The second electron miniband of a CdTe/CdMgTe superlattice with four layers in 13.5 nm

At zero in-plane momentum, an electron's envelope u(z) has H = −(d/dz) p (d/dz) + V, with p = (38.1/m) meV nm² for a relative mass m. These model layers repeat without end:

layer | material | d (nm) | V (meV) | m
1 | Cd0.7Mg0.3Te | 1 | 360 | 0.12
2 | CdTe | 6 | 0 | 0.1
3 | Cd0.7Mg0.3Te | 1.5 | 360 | 0.12
4 | Cd0.9Mg0.1Te | 5 | 120 | 0.11

Enclose miniband 2 for all Bloch vectors, in meV.

All bounds are rounded outwards (lower ones down, upper ones up). Widths, gaps and percentages come from the printed bounds.

A free (Neumann) cut lets u jump, so it can only lower the levels. A hard (Dirichlet) one forces u = 0, and can only raise them. Neither leaves any dependence on the Bloch vector. Cutting all four interfaces leaves boxes with levels V + p(jπ/d)², from j = 0 if free and j = 1 if hard. Here p ≈ 317.5, 381.0, 317.5, 346.36 and pπ²/d² ≈ 3134, 104.5, 1393, 136.7. Rounded outwards, the free levels start 0, 104, 120 and the hard ones 105, 257, 418.

Cutting through the middles of layers 1 and 3 leaves two wells.

between layers | lowest free levels ≥ | lowest hard levels ≤
1 and 3 | 38.8, 166.7 | 70.7, 283.5
3 and 1 | 155.7, 289.0 | 208.1, 472.4

Sorted, these put miniband 2 in [155.7, 208.1] and miniband 3 above 166.7, which doesn't separate them.

Each level is certified by a count. A layer's solution with end values u and w gives ⟨H − E⟩ = a(u² + w²) − 2buw, where q = √(|E − V|/p), a = pq cot qd and b = pq/sin qd (hyperbolic if E < V). Adding these forms gives an exact Schur complement, a cyclic matrix in which neighbouring interfaces couple by −b (the last by +b if u is antiperiodic). So the levels below E number Σ ⌊qd/π⌋, over layers with E > V, plus that matrix's negative pivots (Wittrick–Williams).

By Floquet theory the bottom of miniband 2 is the second antiperiodic level. At E = 159.4, with p and q unrounded in the later columns:

layer | E − V | q | qd | a | b
1 | −200.6 | 0.7949 | 0.795 | 381.71 | 286.38
2 | 159.4 | 0.6468 | 3.881 | 270.27 | −365.75
3 | −200.6 | 0.7949 | 1.192 | 303.59 | 168.75
4 | 39.4 | 0.3373 | 1.686 | −13.56 | 117.60

From the interface before layer 1, the diagonal is 368.15, 651.98, 573.86, 290.03 and the corner entry 117.60. These rounded entries have pivots 368, 429, 262, 0.83, of the same signs as the exact ones, so the count is 1 + 0 = 1 and the bottom is above 159.4.

The top of miniband 2 is the second periodic level. At E = 180.8:

layer | E − V | q | qd | a | b
1 | −179.2 | 0.7513 | 0.751 | 375.10 | 289.49
2 | 180.8 | 0.6889 | 4.133 | 171.65 | −313.60
3 | −179.2 | 0.7513 | 1.127 | 294.50 | 172.72
4 | 60.8 | 0.4190 | 2.095 | −83.87 | 167.61

From the interface before layer 1, the diagonal is 291.23, 546.75, 466.15, 210.63 and the corner entry −167.61. These rounded entries have pivots 291, 259, 86.4, −2.8, of the same signs as the exact ones, so the count is 1 + 1 = 2 and the top is below 180.8.

Bisecting on the same count gives the levels for each choice of cut:

cut at | bottom ≥ | top ≤ | excess over the last row's width | time
every interface | 104 | 257 | 620% | –
every barrier | 155.7 | 208.1 | 146% | 0.2 s
middle of layer 1 only | 158.4 | 189.5 | 46% | 66 ms on average
middle of layer 2 only | 53 | 200 | 591% | –
middle of layer 3 only | 159.34 | 181.26 | 3.1% | –
middle of layer 4 only | 159.2 | 198.6 | 85% | –
no cut | 159.45 | 180.71 | – | 25 ms

The free cut in layer 1 loses about 1.1 at the bottom. Adding γu² just after it and subtracting γu² just before it changes nothing in the uncut crystal, but makes the bound 159.21 at γ = −15, 159.45 at γ = −30 and 158.37 at γ = −59 meV nm. These γ are chosen from the uncut crystal's edge state, as about half, once and twice its p(du/dz)/u ≈ −29.6 there.

With no cut, the bottom is also at most 159.46 and the top at least 180.70, so the width lies in [21.24, 21.26]. Miniband 1 ends in [53.39, 53.40], so the gap below lies in [106.05, 106.07]. Miniband 3 starts in [200.69, 200.70], so the gap above lies in [19.98, 20.00].